Stacking of close-packed layers, with J₁, J₂, J₃ and J₄

An infinite stack of close-packed layers has each layer in position A, B or C, unlike the one below. Let σᵢ = +1 if the step to layer i is A→B, B→C or C→A, and −1 otherwise. The energy is the sum over i of w = −J₁σᵢ₋₁σᵢ − J₂σᵢ₋₂σᵢ − J₃σᵢ₋₃σᵢ − J₄σᵢ₋₄σᵢ. Bound the least energy per layer, E₀, over all sequences, for (J₁, J₂, J₃, J₄) = (−1, −8, −2, −5), (−2, −2, −2, 1) and (−1, −1, 1, −2).

Call a layer h if its two neighbours have the same position, and c otherwise. Then σ changes sign exactly at the h layers, so the letters fix every term. A sequence is a walk v → v′ on 8 states, the last three symbols, and w(x) is the cost of appending x. For any function u, u(v′) − u(v) telescopes, so E₀ ≥ min [w + u(v′) − u(v)] over all steps. Any cycle's mean cost is an upper bound, and the best u reaches the minimum mean cycle.

For (−1, −8, −2, −5), no step is cheaper than appending h to ccc, so E₀ ≥ −1 − 8 − 2 − 5 = −16. Let fₖ(v) = min [w + fₖ₋₁(v′)], with f₀ = 0, be the least cost of k steps from v.

v | w(c) | w(h) | f₁ | f₂ | f₃ | f₄
ccc | 16 | −16 | −16 | −30 | −32 | −36
cch | −14 | 14 | −14 | −16 | −20 | −32
chc | 2 | −2 | −2 | −6 | −18 | −22
chh | 0 | 0 | 0 | −12 | −22 | −26
hcc | 6 | −6 | −6 | −20 | −24 | −26
hch | −4 | 4 | −4 | −6 | −10 | −22
hhc | 12 | −12 | −12 | −16 | −18 | −22
hhh | −10 | 10 | −10 | −22 | −26 | −28

Cutting the walk into free pieces of k steps gives E₀ ≥ min fₖ/k = −16, −15, −32/3, −9. Karp's algorithm finds the cycle (cch) = 6H, which gives E₀ ≤ −6, leaving gaps of 45%, 41%, 21%, 14%. Gaps are relative to the full range of the energy per layer, from the minimum to the maximum mean cycle, 22. Take u = min [fₖ + 6k] over k = 0 to 4. Then no excess Δ = w + u(v′) − u(v) + 6 is negative:

v | u | Δ(c) | Δ(h)
ccc | −18 | 22 | 0
cch | −8 | 0 | 24
chc | 0 | 0 | 4
chh | −4 | 4 | 0
hcc | −8 | 2 | 0
hch | 0 | 2 | 6
hhc | −6 | 16 | 0
hhh | −10 | 0 | 16

Δ vanishes along cch → chc → hcc → cch, which repeats (cch), the polytype 6H with layers ABCACB, so E₀ = (J₂ + 3J₃ + J₄ − J₁)/3 = −6. No other cycle ties. A cheapest fault, …(cch) ccch (cch)…, pays 2 on hcc → ccc. Now vary J₂ alone. As E₀ is concave, certificates at the crossings and limits (not shown) prove the whole table.

a ground state | E₀ | range
(ch) = 4H | 5 + J₂ | J₂ ≤ −25/2
(cch) = 6H | (J₂ − 10)/3 | −25/2 ≤ J₂ ≤ −13/2
(ccch) = 8H | −11/2 | −13/2 ≤ J₂ ≤ 15/2
(h) = 2H | 2 − J₂ | J₂ ≥ 15/2

For (−2, −2, −2, 1), no step is cheaper than appending h to hcc, so E₀ ≥ −2 − 2 − 2 − 1 = −7.

v | w(c) | w(h) | f₁ | f₂ | f₃ | f₄
ccc | 5 | −5 | −5 | −6 | −9 | −12
cch | −1 | 1 | −1 | −4 | −7 | −10
chc | 3 | −3 | −3 | −6 | −9 | −12
chh | 1 | −1 | −1 | −4 | −7 | −10
hcc | 7 | −7 | −7 | −8 | −11 | −14
hch | −3 | 3 | −3 | −6 | −9 | −12
hhc | 1 | −1 | −1 | −6 | −7 | −10
hhh | 3 | −3 | −3 | −6 | −9 | −12

So E₀ ≥ min fₖ/k = −7, −4, −11/3, −7/2. Karp's algorithm finds the cycle (h) = 2H, which gives E₀ ≤ −3, leaving gaps of 50%, 13%, 8.3%, 6.3%. Gaps are relative to the full range, 8. Take u = min [fₖ + 3k] over k = 0 to 4. Then no excess Δ = w + u(v′) − u(v) + 3 is negative:

v | u | Δ(c) | Δ(h)
ccc | −2 | 8 | 0
cch | 0 | 2 | 4
chc | 0 | 2 | 0
chh | 0 | 4 | 2
hcc | −4 | 12 | 0
hch | 0 | 0 | 6
hhc | 0 | 0 | 2
hhh | 0 | 6 | 0

Δ vanishes along hhh → hhh, which repeats (h), the polytype 2H with layers AB, so E₀ = J₁ − J₂ + J₃ − J₄ = −3. The only other such cycle, (ch) = 4H, shares no state with it, so there is no residual entropy. Now vary J₄ alone.

a ground state | E₀ | range
(ccch) = 8H | J₄ | J₄ ≤ −3
(cch) = 6H | (J₄ − 6)/3 | −3 ≤ J₄ ≤ 0
(h) = 2H | −2 − J₄ | J₄ ≥ 0

For (−1, −1, 1, −2), no step is cheaper than appending h to hhc, so E₀ ≥ −1 − 1 − 1 − 2 = −5.

v | w(c) | w(h) | f₁ | f₂ | f₃ | f₄
ccc | 3 | −3 | −3 | −4 | −5 | −8
cch | −1 | 1 | −1 | −2 | −5 | −8
chc | 1 | −1 | −1 | −4 | −5 | −8
chh | 1 | −1 | −1 | −4 | −9 | −12
hcc | −1 | 1 | −1 | −4 | −5 | −6
hch | 3 | −3 | −3 | −4 | −7 | −12
hhc | 5 | −5 | −5 | −8 | −9 | −12
hhh | −3 | 3 | −3 | −8 | −11 | −12

So E₀ ≥ min fₖ/k = −5, −4, −11/3, −3. Karp's algorithm finds the cycle (chhh) = 8H, which gives E₀ ≤ −3, leaving gaps of 33%, 17%, 11%, 0. Gaps are relative to the full range, 6. Take u = min [fₖ + 3k] over k = 0 to 4. Then no excess Δ = w + u(v′) − u(v) + 3 is negative:

v | u | Δ(c) | Δ(h)
ccc | 0 | 6 | 0
cch | 0 | 2 | 4
chc | 0 | 4 | 2
chh | 0 | 2 | 0
hcc | 0 | 2 | 4
hch | 0 | 6 | 0
hhc | −2 | 10 | 0
hhh | −2 | 0 | 6

Δ vanishes along hhh → hhc → hch → chh → hhh, which repeats (chhh), the polytype 8H with layers ABCBCBAB, so E₀ = (J₁ − J₃ + 2J₄)/2 = −3. No other cycle ties. A cheapest fault, …(chhh) chhchhh (chhh)…, pays 2 on chh → hhc. Now vary J₃ alone.

a ground state | E₀ | range
(cch) = 6H | (3J₃ − 2)/3 | J₃ ≤ −5/3
(ccch) = 8H | (J₃ − 3)/2 | −5/3 ≤ J₃ ≤ −1
(chhh) = 8H | (−5 − J₃)/2 | −1 ≤ J₃ ≤ 7/3
(chh) = 9R | (−4 − 3J₃)/3 | J₃ ≥ 7/3